Sum-rule bounds on the polarizability of the As²⁺ ion

As²⁺ is a free ion. Ĥ is the Coulomb Hamiltonian of 3 electrons in all 22 aug-cc-pVDZ orbitals outside a frozen core of 28 electrons, where Hartree–Fock (ROHF) fills 4s² 4p¹. Its rounded integrals define a finite-basis problem, not the continuum one. Energies are in Eh, with totals counted from E(ROHF) = −2233.155 Eh. The spin-averaged Fock levels are 4s −1.360, 4p −0.788/−0.637, 5s −0.303, 5p −0.229/−0.226, 4d −0.225/−0.218/−0.215, 6p 0.109/0.115, 6s 0.115 and 5d 0.285/0.296/0.300. Percentages are uncertified weights of vectors in excitations i → a of the ROHF determinant (only the largest are listed).

ψ is the lowest of 461 ²B₁u states (in D₂h). An excited state n, at ω above it, has strength s = |⟨n|Z|ψ⟩|², where Z sums the electrons' coordinates. Bound α_zz = 2Σs/ω in atomic units, from the sums m_k = Σsωᵏ, which are expectation values in ψ, and a sharp floor under ω. Bounds are rounded outwards. Widths are taken from the printed bounds; other table entries, intermediate steps and diagnostics use unrounded values.

Z takes ψ into 509 excited ²Ag states, as 38% 4p → 4d, 36% 4s → 4p and 8.4% 4p → 5s. The lowest (79% 4s → 4p) has ω ≥ Δ = 0.359. Both ψ and Δ come from an untimed diagonalization, and are then verified. The sums are m₀ = 2.74374, m₁ = 1.49308, m₂ = 0.855841 and m₃ = 0.529755. Putting every ω at Δ gives Unsöld's α_zz ≤ 2m₀/Δ = 5.4875/0.359 ≈ 15.3. The mean is a₁ = m₁/m₀ = 0.54418, so by convexity α_zz ≥ 5.4875/0.54418 ≈ 10.08. With the variance b₁² = m₂/m₀ − a₁² ≈ 0.01580, the worst case is a 2×2 matrix with elements a₁, b₁ and a* that has one level at Δ. That needs a* = 0.359 + 0.01580/(0.54418 − 0.359) ≈ 0.4443, so α_zz ≤ 5.4875/(0.54418 − 0.01580/0.4443) ≈ 10.79. From m₃ the true element is a₂ ≈ 0.9331, and 5.4875/(0.54418 − 0.01580/0.9331) ≈ 10.407 is a lower bound again. In general the sums through m_2k fix k Lanczos steps, and α_zz = 2m₀/(a₁ − b₁²/(a₂ − b₂²/…)). As the derivatives of 1/ω alternate in sign, this is too low when cut off after a_k (Gauss), and too high when closed by the a* that puts a pole at Δ (Radau):
k | a_k | b_k | a* | α_zz ≥ | ≤ | width/middle
1 | 0.5442 | 0.1257 | 0.4443 | 10.08 | 10.79 | 6.8%
2 | 0.9331 | 0.3106 | 0.5563 | 10.407 | 10.485 | 0.75%
3 | 1.527 | 0.7620 | 0.9575 | 10.432 | 10.451 | 0.18%
4 | 1.513 | 0.7913 | 1.487 | 10.4411 | 10.4468 | 0.055%
5 | 2.268 | 0.8365 | 1.255 | 10.4441 | 10.4457 | 0.015%

The 5 steps take 2 ms. At k = 2, Gauss puts the rounded strengths 2.524 at 0.507 and 0.220 at 0.970, and Radau 0.321 at 0.359, 2.328 at 0.546 and 0.095 at 1.129. The uncertified spectrum's main lines are 0.0742 at 0.360 (79% 4s → 4p), 0.753 at 0.467 (67% 4s → 4p) and 1.65 at 0.537 (78% 4p → 4d). Radau's pole at Δ gives 17% of its bound, but the real level only 3.9% of α_zz. The upper side has 51% of the unrounded slack. The oscillator strengths sum to 2m₁ = 2.99, against 3 active electrons.

At a frequency ν < 0.359, 2/ω becomes 1/(ω − ν) + 1/(ω + ν). At k = 5, the ν² coefficient of α_zz lies in [40.50, 40.66], and α_zz(ν) in:
ν | k = 1 | k = 2 | k = 5
0.11 | [10.51, 11.48] | [10.90, 11.04] | [10.9601, 10.9643]
0.22 | [12.0, 14.6] | [12.74, 13.23] | [12.902, 12.939]
0.32 | [15.4, 31.6] | [17.0, 21.9] | [17.83, 18.79]